The scattering parameter of the tail 1/r⁷ + 1/r¹⁴ outside a hard core in two dimensions, |m| = 1, bounded by its Born series

In the continuum in two dimensions, H = −∇² + g v(r) (ħ = 1, mass ½), with v(r) = 1/r⁷ + 1/r¹⁴ outside a hard core at r = 1, where the wavefunction vanishes. At zero energy and |m| = 1 the radial function R approaches r − a/r. How tightly do N Born terms confine a at g = −28 and g = 1200, and what changes with |m| = 2?

Bounds are rounded outwards (lower ones down, upper ones up), as is the limit on the eigenvalues x, but coefficients in formulas go to the nearest. Percentages, except shares of μ, come from the printed numbers.

Expand r R = Σ(−g)ⁿfₙ from the free solution f₀ = r² − 1. Later orders are bounded and solve −fₙ₊₁″ + fₙ₊₁′/r = v fₙ with fₙ₊₁(1) = 0. Then a = 1 + m₀g − m₁g² + m₂g³ − …, with mₙ = fₙ₊₁(∞).

v f₀ = 1/r⁵ − 1/r⁷ + 1/r¹² − 1/r¹⁴
f₁ = 17/420 − 1/(15r³) + 1/(35r⁵) − 1/(120r¹⁰) + 1/(168r¹²)
m₀ = 17/420 ≈ 0.04047619
m₁ ≈ 0.0006086777, m₂ ≈ 0.00001218530, m₃ ≈ 2.545486×10⁻⁷, m₄ ≈ 5.365132×10⁻⁹, m₅ ≈ 1.133158×10⁻¹⁰, m₆ ≈ 2.394520×10⁻¹²

These are moments of a positive measure μ on the eigenvalues x of the Birman–Schwinger kernel K = √v (−∇²)⁻¹ √v, and a − 1 = ∫ g dμ/(1 + gx). Here Tr K = 29/840 ≈ 0.034524 and Tr K² = 47687/98760480 ≈ 0.00048286, which exceeds each x², so 0 < x < 1/45. For g > −45, Jensen's inequality for dμ shows that 1 + (17g/420)/(1 + 0.0150379g) is below a for repulsion and above it for attraction. For x dμ it gives a ≤ 1 + 17g/420 − 0.000608678g²/(1 + 0.0200193g). For (1 − 45x)dμ, whose mean is (m₁ − 45m₂)/(m₀ − 45m₁) ≈ 0.00461106, it gives a ≥ 1 + 0.0165119g/(1 + 0.00461106g) + 0.0239643g/(1 + g/45). With m₀m₂ − m₁² ≈ 1.2273×10⁻⁷, m₀m₃ − m₁m₂ ≈ 2.8862×10⁻⁹ and m₁m₃ − m₂² ≈ 6.4564×10⁻¹², the two-point Gauss rule sharpens the first formula to 1 + (17g/420 + 0.000343229g²)/(1 + 0.0235177g + 0.0000526084g²). Decimals are shown rounded, while these formulas, the Born sums and the bounds use unrounded ones. The tables use such rules for N moments, fixing nodes at the ends of the range as needed (Radau, Lobatto), and gaps are relative to a − 1 as found by direct integration.

At g = −28 the sector has no bound state, since 28 < 45:
N | Born sum | lower | upper | gap
1 | −0.1333 | −2.00 | −0.13 | 83%
2 | −0.6105 | −1.40 | −0.95 | 20%
3 | −0.8780 | −1.308 | −1.219 | 3.9%
4 | −1.034 | −1.279 | −1.2579 | 0.93%
5 | −1.127 | −1.2635 | −1.26045 | 0.13%
6 | −1.181 | −1.26075 | −1.2605696 | 0.0080%
Direct integration (uncertified) gives −1.2605731, so the four-term sum misses by 10% and the Gauss rule by 0.12%.

At g = 1200 the series diverges, its radius being below m₀/m₁ ≈ 66.50:
N | Born sum | lower | upper | gap
1 | 49.57 | 2.75 | 49.6 | 679%
2 | −826.9 | 3.55 | 17.90 | 208%
3 | 20230 | 5.07 | 14.55 | 137%
4 | −507600 | 6.17 | 12.50 | 92%
5 | 1.284×10⁷ | 6.36 | 9.09 | 40%
6 | −3.255×10⁸ | 7.51 | 8.96 | 21%
7 | 8.254×10⁹ | 7.54 | 8.07 | 7.7%
Direct integration (uncertified) gives 7.90, so the upper bound has 73% of the slack at N = 4.

With |m| = 2, R approaches r² − a/r², r²R = Σ(−g)ⁿfₙ, f₀ = r⁴ − 1 and −fₙ₊₁″ + 3fₙ₊₁′/r = v fₙ with fₙ₊₁(1) = 0:
v f₀ = 1/r³ − 1/r⁷ + 1/r¹⁰ − 1/r¹⁴
f₁ = 527/2880 − 1/(5r) + 1/(45r⁵) − 1/(96r⁸) + 1/(192r¹²)
m₀ = 527/2880 ≈ 0.1829861
m₁ ≈ 0.0009555813, m₂ ≈ 0.00001301184, m₃ ≈ 1.956796×10⁻⁷
Now Tr K = 79/2880 ≈ 0.027431 and Tr K² = 52471/197406720 ≈ 0.00026580, so 0 < x < 1/61. For g > −61, 1 + 0.135418g/(1 + 0.00129803g) + 0.0475680g/(1 + g/61) ≤ a ≤ 1 + 527g/2880 − 0.000955581g²/(1 + 0.0136167g). At g = −28 that is −5.397 ≤ a ≤ −5.334, around the integrated −5.3699, a gap of 0.99% instead of 3.9%. The Gauss rule 1 + (527g/2880 + 0.00195813g²)/(1 + 0.0159231g + 0.0000120447g²) gives a ≤ −5.3670. Numerically, the largest x is 1/64.60 instead of 1/47.32, and its share of μ 29% instead of 66%.